Ground-state bootstrap of a circuit of five Josephson junctions on three islands

Superconducting islands 1, 2 and 3 and the ground, 0, are joined by the junctions 1–0, 1–2 (area 2), 1–3 (flux phase π/2), 2–3 (two pairs at a time, flux phase π) and 3–0 (area 2, two pairs at a time). A junction of the default area, 1, has capacitance C and Josephson energy 6, in units of e²/2C. A further capacitance C joins each of 1–2 and 2–3. H = 4nᵀc⁻¹n + V, where c is the capacitance matrix in units of C, nⱼ = −i ∂/∂φⱼ counts Cooper pairs, with no cut-off, and
  V = −6 cos φ₁ + 6 sin(φ₁ − φ₃) − 12 cos(φ₁ − φ₂) − 12 cos 2φ₃ + 6 cos(2φ₂ − 2φ₃).
Bound the ground energy E₀ on both sides.

Bounds are rounded outwards (lower ones down, upper ones up). Gaps and growth factors come from the printed numbers.

Here c = [5, −3, −1; −3, 5, −2; −1, −2, 5], so the charging energy is (84n₁² + 136n₁n₂ + 88n₁n₃ + 96n₂² + 104n₂n₃ + 64n₃²)/43. The ground state is invariant under (φ₁, φ₂, φ₃) → (−φ₁, −φ₂, −φ₃ + π). For an angle θ, write i[H, θ] = 2κm with [θ, m] = i, and V′ = i[m, V]. The stationarity of m sin tθ is the recursion 2κt⟨m cos tθ m⟩ = ⟨V′ sin tθ⟩ − ½κt³⟨cos tθ⟩. For instance, at t = 1:
  θ = φ₁: κ = 84/43, m = (21n₁ + 17n₂ + 11n₃)/21, V′ = (42 sin φ₁ + 20 cos(φ₁ − φ₃) + 16 sin(φ₁ − φ₂) + 88 sin 2φ₃ − 24 sin(2φ₂ − 2φ₃))/7
    ⟨m cos θ m⟩ = (903 − 294⟨cos φ₁⟩ + 344⟨cos φ₂⟩ + 430⟨sin φ₃⟩ − 903⟨cos 2φ₁⟩ + 430⟨sin(2φ₁ − φ₃)⟩ − 344⟨cos(2φ₁ − φ₂)⟩ − 1892⟨cos(φ₁ + 2φ₃)⟩ + 1892⟨cos(φ₁ − 2φ₃)⟩ + 516⟨cos(φ₁ + 2φ₂ − 2φ₃)⟩ − 516⟨cos(φ₁ − 2φ₂ + 2φ₃)⟩)/1176
  θ = φ₁ − φ₃: κ = 60/43, m = (10n₁ + 4n₂ − 5n₃)/15, V′ = 4 sin φ₁ + 6 cos(φ₁ − φ₃) + 4.8 sin(φ₁ − φ₂) − 8 sin 2φ₃ − 7.2 sin(2φ₂ − 2φ₃)
    ⟨m cos θ m⟩ = (430⟨cos φ₃⟩ + 860⟨cos(φ₁ + φ₃)⟩ − 150⟨cos(φ₁ − φ₃)⟩ + 516⟨cos(φ₂ − φ₃)⟩ − 430⟨cos(2φ₁ − φ₃)⟩ + 645⟨sin(2φ₁ − 2φ₃)⟩ − 516⟨cos(2φ₁ − φ₂ − φ₃)⟩ − 860⟨cos(φ₁ − 3φ₃)⟩ − 774⟨cos(φ₁ − 2φ₂ + φ₃)⟩ + 774⟨cos(φ₁ + 2φ₂ − 3φ₃)⟩)/600

For a real periodic F, H is the local energy ε = (H exp F)/exp F plus a positive form in the operators ∂ⱼ − ∂ⱼF. Take
  F = 0.5 cos φ₁ − 0.5 sin(φ₁ − φ₃) + 2.1 cos(φ₁ − φ₂) + 0.9 cos 2φ₃ − 0.6 cos(2φ₂ − 2φ₃)
  ∂₁F = −0.5 sin φ₁ − 0.5 cos(φ₁ − φ₃) − 2.1 sin(φ₁ − φ₂)
  ∂₂F = 2.1 sin(φ₁ − φ₂) + 1.2 sin(2φ₂ − 2φ₃)
  ∂₃F = 0.5 cos(φ₁ − φ₃) − 1.8 sin 2φ₃ − 1.2 sin(2φ₂ − 2φ₃)
  ε = (−12951 − 10800 cos φ₁ − 840 cos φ₂ − 500 sin φ₃ + 525 cos 2φ₁ + 900 sin(φ₁ + φ₃) + 11400 sin(φ₁ − φ₃) − 21180 cos(φ₁ − φ₂) + 1296 cos 2φ₂ + 1260 sin(φ₂ − φ₃) − 14280 cos 2φ₃ − 500 sin(2φ₁ − φ₃) + 840 cos(2φ₁ − φ₂) + 1980 cos(φ₁ + 2φ₃) − 1980 cos(φ₁ − 2φ₃) − 375 cos(2φ₁ − 2φ₃) − 1260 sin(2φ₁ − φ₂ − φ₃) + 4851 cos(2φ₁ − 2φ₂) + 2520 cos(φ₁ + φ₂ − 2φ₃) − 900 sin(φ₁ − 3φ₃) − 1512 cos(φ₁ − φ₂ + 2φ₃) + 1512 cos(φ₁ − φ₂ − 2φ₃) − 1080 sin(φ₁ − 2φ₂ + φ₃) + 6180 cos(2φ₂ − 2φ₃) + 5184 cos 4φ₃ − 720 cos(φ₁ + 2φ₂ − 2φ₃) + 720 cos(φ₁ − 2φ₂ + 2φ₃) + 1080 sin(φ₁ + 2φ₂ − 3φ₃) − 2520 cos(φ₁ − 3φ₂ + 2φ₃) − 1296 cos(2φ₂ − 4φ₃) + 2016 cos(4φ₂ − 4φ₃))/2150
A sum of squares proves ε ≥ −28.1, so E₀ ≥ −28.1.

At level L, an operator O combines products of up to L of V's exponentials, and of up to L − 1 with one nⱼ. Every state has ⟨O†O⟩ ≥ 0, and the ground state is stationary and has ⟨O†[H, O]⟩ ≥ 0 too. The least and greatest ⟨H⟩ that they allow bound E₀, by exactly checked semidefinite duals. The gap is from the lower bound to the best trial energy, relative to the zero-point energy, E₀ − min V ≈ 12.3.

L | operators | lower, from ⟨O†O⟩ alone | lower | upper | gap | seconds
1 | 14 | −30.4 | −30.1 | none | 0.39 | 0.1
2 | 94 | −25.328 | −25.269 | −16.2 | 0.0011 | 64

Trial states give E₀ ≤ −20.9 (a product state) and E₀ ≤ −25.256 (all |nⱼ| ≤ 13). With constraints left out at level 2:

restriction | lower | distance from the best trial energy grows by
⟨O†[H, O]⟩ ≥ 0 only at level 1, stationarity kept | −25.326 | ×5.4
no new operator uses φ₁ − φ₂ | −25.303 | ×3.6
no new operator uses 2φ₃ | −25.59 | ×26

The constraints bound other means too. The last two columns are uncertified.

mean of | certified at level 2, with ⟨H⟩ ≤ the trial energy | an optimum of ⟨O†O⟩ ≥ 0 at level 1 | product state
cos φ₁ | [0.423, 0.436] | 0.88 | 0.48
cos(φ₁ − φ₂) | [0.8887, 0.8906] | 0.91 | 0.76

The harmonic approximation min V + ½Σω, with min V ≈ −37.532 and ω ≈ 5.65, 8.31, 12.22, gives −24.442, which is provably too high.